17 + 3 + 4 unequal charges on the sphere S² with the Coulomb repulsion 1/r

24 classical particles lie on the unit sphere in ℝ³: 17 of kind A with charge q = 1, 3 of kind B with charge q = 4 and 4 of kind C with charge q = 10. A pair at chord distance r has the energy qq′ times 1/r. Enclose the lowest total energy E₀.

Bounds are rounded outwards (lower ones down, upper ones up). Unless stated otherwise, gaps come from the printed bounds.

With t = x·y = 1 − r²/2, two unit charges have f(t) = 1/(2 − 2t)^(1/2). The zonal polynomials of S² are P₁ = t, P₂ = (3t² − 1)/2, P₃ = (5t³ − 3t)/2, P₄ = (35t⁴ − 30t² + 3)/8, … By the addition theorem, Σ_ij z_i z_j P_k(t_ij) ≥ 0 for any weights z.

First take z = q. Then any h = Σ c_k P_k ≤ f with c₁, c₂, … ≥ 0 gives E₀ ≥ [4761c₀ − 465h(1)]/2, as Σq = 69 and Σq² = 465. That is the Delsarte–Yudin problem for M = 1587/155 ≈ 10.239 equal particles. If their low multipoles vanished, a particle's partners would have Σ t^j = M⟨t^j⟩ − 1, with the uniform average ⟨t^j⟩, that is −1, 2.4129, −1, 1.0477, −1, … The best h of degree m touches f at the nodes t of their Gauss or Radau rule, with weights w, and proves 232.5 Σ w f. The table uses the unrounded t and w.
m | t (w) | f(t) | lower bound
1 | −0.108 (9.24) | 0.6717 | 1442
2 | −1 (2.21), 0.171 (7.03) | 0.5000, 0.7769 | 1526.6
3 | −0.662 (4.14), 0.342 (5.1) | 0.5484, 0.8716 | 1561.1
4 | −1 (0.63), −0.538 (3.93), 0.372 (4.68) | 0.5000, 0.5702, 0.8921 | 1565.0

A single h touches f at the same t for all pairs, whatever their charges. Instead give pairs of the kinds a and b their own h_ab = c_ab + Σ G_k[a, b] P_k ≤ f. If the matrices G_k are positive semidefinite, each multipole term T_k = ½ Σ_ij q_i q_j G_k[a_i, a_j] P_k(t_ij) is nonnegative, and E is a constant plus Σ_pairs qq′(f − h_ab) + Σ T_k. A certificate of degree 3, checked in interval arithmetic, is
h_AA = 0.82049 + 0.6053 P₁ + 0.3733 P₂ + 0.2382 P₃
h_AB = 0.82528 + 0.5642 P₁ + 0.3235 P₂ + 0.1647 P₃
h_AC = 0.81545 + 0.4964 P₁ + 0.2401 P₂ + 0.088 P₃
h_BB = 0.82189 + 0.5262 P₁ + 0.2806 P₂ + 0.1142 P₃
h_BC = 0.80561 + 0.4628 P₁ + 0.2082 P₂ + 0.061 P₃
h_CC = 0.78422 + 0.4072 P₁ + 0.1545 P₂ + 0.0326 P₃
The G_k pass an exact positivity test, with determinants 1.3×10⁻⁸, 5.3×10⁻¹⁰, 1.2×10⁻⁹. The constant is qq′c_ab for each pair, less ½q² Σ_k G_k[a, a] for each particle:
E₀ ≥ 136 × 0.82049 + 204 × 0.82528 + 680 × 0.81545 + 48 × 0.82189 + 480 × 0.80561 + 600 × 0.78422 − 8.5 × 1.2168 − 24 × 0.921 − 200 × 0.5943 = 1579.81848.

Semidefinite programs give the best certificates. The middle columns are the dual optimum's nearest shell with at least 0.05 partners, as t (partners), and are uncertified.
degree | A around A | A around B | A around C | B around B | B around C | C around C | lower bound | seconds
1 | 0.066 (16) | 0.022 (17) | −0.071 (17) | −0.023 (2) | −0.121 (3) | −0.228 (3) | 1446 | 0.1
2 | 0.415 (13.52) | 0.355 (13.39) | 0.222 (11.87) | 0.289 (2) | 0.143 (2.07) | −0.028 (2.66) | 1535.7 | 0.1
3 | 0.656 (10.35) | 0.579 (6.99) | 0.396 (8.65) | 0.492 (1.53) | 0.29 (1.81) | 0.052 (2.11) | 1579.89 | 0.2
5 | 0.807 (5.85) | 0.704 (4.34) | 0.467 (8.28) | 0.587 (0.81) | 0.324 (1.96) | −0.0005 (1.89) | 1599.56 | 0.3
8 | 0.867 (2.21) | 0.736 (4.44) | 0.563 (8.1) | 0.558 (0.17) | 0.322 (2.09) | −0.027 (0.11) | 1607.16 | 0.6
13 | 0.864 (1.82) | 0.753 (4.21) | 0.58 (7.85) | 0.588 (0.62) | 0.347 (1.36) | −0.243 (2.67) | 1608.090 | 0.99
22 | 0.866 (1.76) | 0.753 (4.44) | 0.579 (7.78) | 0.587 (0.35) | 0.346 (1.46) | −0.248 (2.64) | 1608.094 | 2.2

The best of 800 numerical descents (point group C1) has its nearest pairs in these ranges (up to four in a row).
pairs | t (partners) | energy of all such pairs
A around A | 0.9 to 0.77 (2.24), 0.67 (0.24), 0.6 to 0.44 (1.65), 0.37 to 0.26 (0.82) | 118.5632
A around B | 0.78 to 0.74 (3.33), 0.67 (0.33), 0.61 (0.33), 0.4 to 0.35 (1) | 167.5983
A around C | 0.62 to 0.52 (6.75), 0.45 (0.25), 0.32 (0.25), 0.25 to 0.11 (2.5) | 555.2206
B around B | 0.57 (0.67), 0.17 (0.67), −0.59 (0.67) | 38.6892
B around C | 0.39 to 0.3 (1.5), −0.03 (0.25), −0.13 (0.25), −0.58 (0.25) | 351.2855
C around C | 0.08 (0.5), −0.26 to −0.27 (1.5), −0.34 (0.5), −0.7 (0.5) | 377.4684
So 1608.094 ≤ E₀ ≤ 1608.826. Relative to the correlation energy (the 539.2 saved over random positions), the gap is 8.1% with a single h of degree 4, and with matrices 30% at degree 1, 14% at 2, 5.4% at 3, 1.7% at 5, 0.31% at 8, 0.14% at 13 and 0.14% at 22.

From unrounded values, the last gap comes from f − h on AC pairs (15%), f − h on AA pairs (11%), f − h on CC pairs (8%), T₅ (8%) and other terms, each no larger (58% in all). In the degree-22 certificate, the top eigenvectors of G₁, G₂, …, times the charges, weight a C 7.46, 5.32, 3.12, 1.16, −0.35, −1.29, −1.53, −1.11 times as much as an A, against the charge ratio 10.